Partition function of an Ising spin glass on the cube

Spins σ = ±1 on sites a to h have H = −ΣJσσ′ over 12 bonds.
J = 1: ad, cd, df, ef, fg, gh
J = −1: ab, ae, bc, bh, cg, eh
Bound ln Z at kT = 2.

Bounds are rounded outwards (lower ones down, upper ones up), and the gaps between them come from the printed numbers.

As a trial state, keep only the tree ab, ae, bc, bh, cd, ef, fg. Correlations multiply along it, with t = tanh(1/2) = 0.4621, so the other bonds' J⟨σσ⟩ are: ad via bc, t³; cg via baef, t⁵; df via cbae, −t⁵; eh via ab, t³; gh via feab, −t⁵. Gibbs–Bogoliubov adds (2t³ − t⁵)/T to 8 ln 2 + 7 ln cosh(1/2), so ln Z ≥ 6.474. Retuning the tree's correlations gives 6.515, with ab moving most, to −0.66.

If a random tree contains each bond with probability ρ, then H is the mean of tree models with couplings J/ρ, and convexity bounds ln Z from above. With the two trees
ab, ae, cd, df, eh, fg, gh
ab, ad, bc, bh, cg, df, ef
equally likely, ln Z ≤ 8 ln 2 + 2 ln cosh(1/2) + 5 ln cosh(1) ≤ 7.955. Over all 384 spanning trees, ρ is the effective resistance: 7/12 on every bond. That gives 7.853.

Any n sites can hold Σρ ≤ n − 1, and within that limit the best ρ evens out |J|/ρ. The densest part is the whole graph, with Σ|J| = 12 for seven tree bonds. So ln Z ≤ 8 ln 2 + 7 ln cosh(6/7) ≤ 7.853, whatever the signs.

Splitting Z by the relative signs of some spins merges them into one, which feels the sum of their fields. Each line bounds one branch's ln Z with its own best ρ, after any constant ΣJσσ′/T among the merged spins.
a = f: field −b + 2d + g; 7 ln 2 + ln cosh(1) + 4 ln cosh(7/8) + ln cosh(1/2) ≤ 6.7743
a = −f: field −b − 2e − g; 7 ln 2 + ln cosh(1) + 4 ln cosh(7/8) + ln cosh(1/2) ≤ 6.7743
a = f = c: field −2b + 3d; 6 ln 2 + ln cosh(3/2) + ln cosh(1) + 3 ln cosh(1/2) ≤ 5.8085
a = f = −c: field d + 2g; 6 ln 2 + ln cosh(1) + 4 ln cosh(1/2) ≤ 5.0732
a = −f = c: field −2b + d − 2e − 2g; 6 ln 2 + 4 ln cosh(9/8) + ln cosh(1/2) ≤ 6.4073
a = −f = −c: field −d − 2e; 6 ln 2 + ln cosh(1) + 4 ln cosh(1/2) ≤ 5.0732
a = f = c = h: field −3b + 3d − e + g; 5 ln 2 + 2 ln cosh(3/2) + 2 ln cosh(1/2) ≤ 5.417
a = f = c = −h: field −b + 3d + e − g; 5 ln 2 + ln cosh(3/2) + 3 ln cosh(1/2) ≤ 4.682
a = f = −c = h: field −b + d − e + 3g; 5 ln 2 + ln cosh(3/2) + 3 ln cosh(1/2) ≤ 4.682
a = f = −c = −h: field b + d + e + g; 5 ln 2 + 4 ln cosh(1/2) ≤ 3.947
a = −f = c = h: field −3b + d − 3e − g; 5 ln 2 + 2 ln cosh(3/2) + 2 ln cosh(1/2) ≤ 5.417
a = −f = c = −h: field −b + d − e − 3g; 5 ln 2 + ln cosh(3/2) + 3 ln cosh(1/2) ≤ 4.682
a = −f = −c = h: field −b − d − 3e + g; 5 ln 2 + ln cosh(3/2) + 3 ln cosh(1/2) ≤ 4.682
a = −f = −c = −h: field b − d − e − g; 5 ln 2 + 4 ln cosh(1/2) ≤ 3.947
The table sums Z over the branches, giving each its own retuned tree for the lower bound. The spins are picked greedily for the upper bound, in an untimed search. Gaps are relative to ln Z − 8 ln 2, which by enumeration is 1.348.
spins merged | ln Z ≥ | ln Z ≤ | gap | time
af | 6.738 | 7.468 | 54% | 0.07 s
afc | 6.862 | 7.138 | 20% | 0.03 s
afch | 6.893 | 6.894 | 0.074% | 0.01 s

Of six rings of 4 bonds, adfe, bcgh, cdfg and efgh are frustrated. Enumeration gives the levels −8 (×4), −6 (×16), −4 (×32), −2 (×48), … and ln Z = 6.893. Bethe's choice ρ = 1 gives 6.987, which the bounds already show to be too high. At other temperatures, without branching, ln Z is bounded as follows.
T | tree ≥ | exact | reweighted ≤
8 | 5.60 | 5.64 | 5.71
4 | 5.76 | 5.91 | 6.17
1 | 9.60 | 9.93 | 12.92
1/2 | 17.40 | 17.46 | 24.71